Exactly solvable pieces for the spin-1/2 Heisenberg model on the bilayer trellis lattice, J = (1, 1, 1, 1)

Spins 1/2 sit on the infinite bilayer trellis lattice. Its 2D cell has four sites (A1 to A4), and A1(1,0) is A1 shifted by (1,0) cells. Each cell's twelve bonds form four symmetry classes:
class 1, J₁ = 1: A1–A1(1,0), A2–A2(1,0), A3–A3(1,0), A4–A4(1,0) (in a layer, making chains)
class 2, J₂ = 1: A1–A2, A1–A2(1,0), A3–A4, A3–A4(−1,0) (in a layer, making chains)
class 3, J₃ = 1: A1–A2(0,1), A3–A4(0,−1) (in a layer, making dimers)
class 4, J₄ = 1: A1–A4, A2–A3 (rungs, making dimers)
H = Σ J Sᵢ·Sⱼ counts each bond once, with ħ = 1. Bound the ground-state energy per site, e.

Decimal bounds are rounded outwards (lower ones down, upper ones up). Gaps and percentages come from the printed numbers.

Let cₖ be the mean of ⟨S·S⟩ over class k. The classes have 1, 1, 1/2 and 1/2 bonds per site, so e = c₁ + c₂ + (1/2)c₃ + (1/2)c₄. An operator inequality on a small piece, averaged over its symmetry copies, constrains c₁, c₂, c₃ and c₄ in any state. Minimizing e under such constraints gives a lower bound. A piece's sites are numbered as listed, and a sum of spins shares its letter with its quantum number.

Single bonds allow −3/4 ≤ c₁, c₂, c₃, c₄ ≤ 1/4, so e ≥ −9/4, with the optimum c = (−3/4, −3/4, −3/4, −3/4).

Stars.
(a) On the six-arm star {A1, A2, A4, A1(1,0), A1(−1,0), A2(1,0), A2(0,1)}, K = S₂+…+S₇ and T = S₁+K give S₁·K = (1/2)T(T+1) − (1/2)K(K+1) − 3/8, with minimum −2 at (K, T) = (3, 5/2) (next −3/2 at (2, 3/2), then −1 at (1, 1/2)). Its bonds 1–4, 1–5 (class 1), 1–2, 1–6 (class 2), 1–7 (class 3) and 1–3 (class 4) give 2c₁ + 2c₂ + c₃ + c₄ ≥ −2, which the last optimum's −9/2 violates.
By (a), e = (1/2)(2c₁ + 2c₂ + c₃ + c₄) ≥ −1, now at c = (−1/2, −1/4, −1/4, −1/4).

Simplices.
(b) On the triangle {A1, A2, A2(1,0)}, T = S₁+S₂+S₃ gives S₁·S₂ + S₁·S₃ + S₂·S₃ = (1/2)T(T+1) − 9/8, with minimum −3/4 at T = 1/2 (next 3/4 at 3/2). Its bonds 2–3 (class 1) and 1–2, 1–3 (class 2) give c₁ + 2c₂ ≥ −3/4, which the last optimum's −1 violates.
They gain nothing, as c = (−1/4, −1/4, −3/4, −1/4) has the same energy and satisfies the earlier ones and the one inequality kept for these pieces.

Complete multipartite pieces.
(c) On the square {A1, A2, A1(−1,0), A2(1,0)} (opposite corners first), K = S₁+S₂, L = S₃+S₄ and T = K+L give K·L = (1/2)T(T+1) − (1/2)L(L+1) − (1/2)K(K+1), with minimum −2 at (K, L, T) = (1, 1, 0) (next −1 at (1, 1, 1)). Its bonds 1–3, 2–4 (class 1) and 1–4, 2–3 (class 2) give 2c₁ + 2c₂ ≥ −2, which the last optimum's −1 satisfies.
They gain nothing, as c = (−1/4, −1/4, −3/4, −1/4) still satisfies all 5 inequalities kept for these pieces. The others aren't listed here.

Pieces with weighted inner bonds.
(d) On the 7-site piece {A1, A4, A2(0,1), A2, A1(−1,0), A1(1,0), A2(1,0)}, K = S₄+S₅, L = S₆+S₇, M = S₂+S₃+K+L and T = S₁+M give 2S₁·M + S₆·S₇ + S₄·S₅ = T(T+1) − M(M+1) + (1/2)L(L+1) + (1/2)K(K+1) − 9/4, with minimum −7/2 at (K, L, M, T) = (0, 0, 1, 1/2), (0, 1, 2, 3/2) and (1, 1, 3, 5/2) (next −5/2 at (0, 1, 1, 1/2) and (1, 1, 2, 3/2)), up to swapping like groups of sites. Its bonds 1–5, 1–6 (class 1), 1–4, 1–7, 4–5, 6–7 (class 2), 1–3 (class 3) and 1–2 (class 4), counted with their weights, give 4c₁ + 6c₂ + 2c₃ + 2c₄ ≥ −7/2, which the last optimum's −9/2 violates.
The new optimum also rests on a piece of an earlier kind.
(e) On the four-arm star {A1, A4, A1(1,0), A1(−1,0), A2(0,1)}, K = S₂+S₃+S₄+S₅ and T = S₁+K give S₁·K = (1/2)T(T+1) − (1/2)K(K+1) − 3/8, with minimum −3/2 at (K, T) = (2, 3/2) (next −1 at (1, 1/2), then 0 at (0, 1/2)). Its bonds 1–3, 1–4 (class 1), 1–5 (class 3) and 1–2 (class 4) give 2c₁ + c₃ + c₄ ≥ −3/2, which the last optimum's −3/2 just meets.
By (e) and (d), e = (1/6)(2c₁ + c₃ + c₄) + (1/6)(4c₁ + 6c₂ + 2c₃ + 2c₄) ≥ −1/4 − 7/12 = −5/6, now at c = (−5/12, −1/12, −5/12, −1/4).

Trial states give upper bounds.
Point the spins in a plane, with A1 at 0°, A2 at 105°, A3 at 285°, A4 at 180°, and turn them by 150° and 75° per cell along the two axes. Then c₁ = (1/4)cos 150°, c₂ = (1/4)cos 105°, c₃ = (1/4)cos 180° and c₄ = (1/4)cos 180°, so e ≤ −0.5312.
Put A2 and A4 down and A1 and A3 up, reversing with each step along the first axis. Then 4 of 4, 2 of 4, 2 of 2 and 2 of 2 bonds are antiparallel, so c = (−1/4, 0, −1/4, −1/4) and e ≤ −1/2 = −0.5.
On each antiparallel bond, with i up and j down, now apply exp(−2iθ SˣᵢSʸⱼ), and write s = sin θ, u = cos θ. These gates commute, and a partner of spin S shortens a site's mean spin by u^(2S). Summing 2S over a site's partners gives m = 5. With g = uᵐ⁻¹, a gated bond's ⟨S·S⟩ is multiplied by gᵢgⱼ + s(gᵢ + gⱼ), and any other's by u^(2S) for each partner that its ends don't share:
  c₁ = −(1/4)u⁸ − (1/2)su⁴
  c₂ = (1/8)u⁶ − (1/8)u⁸ − (1/4)su⁴
  c₃ = −(1/4)u⁸ − (1/2)su⁴
  c₄ = −(1/4)u⁸ − (1/2)su⁴
At s = 0.24, c ≈ (−0.30376, −0.04726, −0.30376, −0.30376) and e ≤ −0.6547.
Or isolate the square {A1, A3, A2, A4}, repeated in every cell. Rotation-averaged ground states make all other bonds vanish. On {A1, A3, A2, A4}, the levels are those of (c). So e ≤ (−2)/4 = −1/2 = −0.5.

Each row keeps the pieces above it, except in the last column. Gaps run from the exact fractions above to the −0.6547 of the gated state, relative to its magnitude.
pieces added | inequalities kept for these pieces (the strongest for each left side) | e ≥ | gap | e ≥ from these and single bonds
single bonds | 8 | −2.2500 | 244% | −2.2500
stars | 28 | −1.0000 | 53% | −1.0000
simplices | 1 | −1.0000 | 53% | −1.5000
complete multipartite pieces | 5 | −1.0000 | 53% | −1.5000
pieces with weighted inner bonds | 54 | −0.8334 | 27% | −0.8572
The last column also rests on:
  2c₃ + 2c₄ ≥ −2, from equal weights on the square {A1, A3(0,1), A4, A2(0,1)} (opposite corners first)
  2c₁ + 3c₂ + 2c₃ + 2c₄ ≥ −11/4, from weights 2 (1–2, 1–3, 1–4, 1–5) and 1 (4–5) on the 5-site piece {A1, A4, A2(0,1), A2, A1(−1,0)}
  5c₁ + 4c₂ + 2c₃ + 2c₄ ≥ −15/4, from weights 2 (1–2, 1–3, 1–4, 1–5, 1–6, 1–7) and 1 (6–7) on the 7-site piece {A1, A4, A1(1,0), A1(−1,0), A2(0,1), A2, A2(1,0)}
  for simplices, e = (1/2)c₁ + (1/2)c₃ + (1/2)c₄ + (1/2)(c₁ + 2c₂) ≥ −3/8 − 3/8 − 3/8 − 3/8 = −3/2
  for complete multipartite pieces, e = (1/2)(2c₁ + 2c₂) + (1/4)(2c₃ + 2c₄) ≥ −1 − 1/2 = −3/2
  for pieces with weighted inner bonds, e = (1/14)(2c₁ + 3c₂ + 2c₃ + 2c₄) + (1/7)(5c₁ + 4c₂ + 2c₃ + 2c₄) + (1/28)(4c₁ + 6c₂ + 2c₃ + 2c₄) ≥ −11/56 − 15/28 − 1/8 = −6/7
Of the inequalities kept in all rows together, 80 aren't printed above, as no bound in the table needs them.

So −0.8334 ≤ e ≤ −0.6547. The gated state leaves slack 0.2850 in (e) and 0.7864 in (d). Multiplied by 1/6 and 1/6, that is 27% and 73% of the gap of 0.1787. With e ≤ −0.6547, single bonds and the lettered inequalities force −0.441 ≤ c₂ ≤ 0.096.

Varying J₃ alone also uses:
  4c₁ + 3c₂ + 2c₄ ≥ −11/4, from weights 2 (1–2, 1–3, 1–4, 1–5) and 1 (4–5) on the 5-site piece {A1, A4, A1(1,0), A2, A1(−1,0)}
  4c₁ + 6c₂ + 2c₄ ≥ −3, from weights 2 (1–2, 1–3, 1–4, 1–5, 1–6) and 1 (3–4, 5–6) on the 6-site piece {A1, A4, A2, A1(−1,0), A1(1,0), A2(1,0)}
The bound is then a broken line:
J₃ | optimal c | e ≥
0 to 1 | (−5/12, −1/12, −1/4, −5/12) | −17/24 − (1/8)J₃
1 to 2 | (−1/4, −1/12, −3/4, −1/4) | −11/24 − (3/8)J₃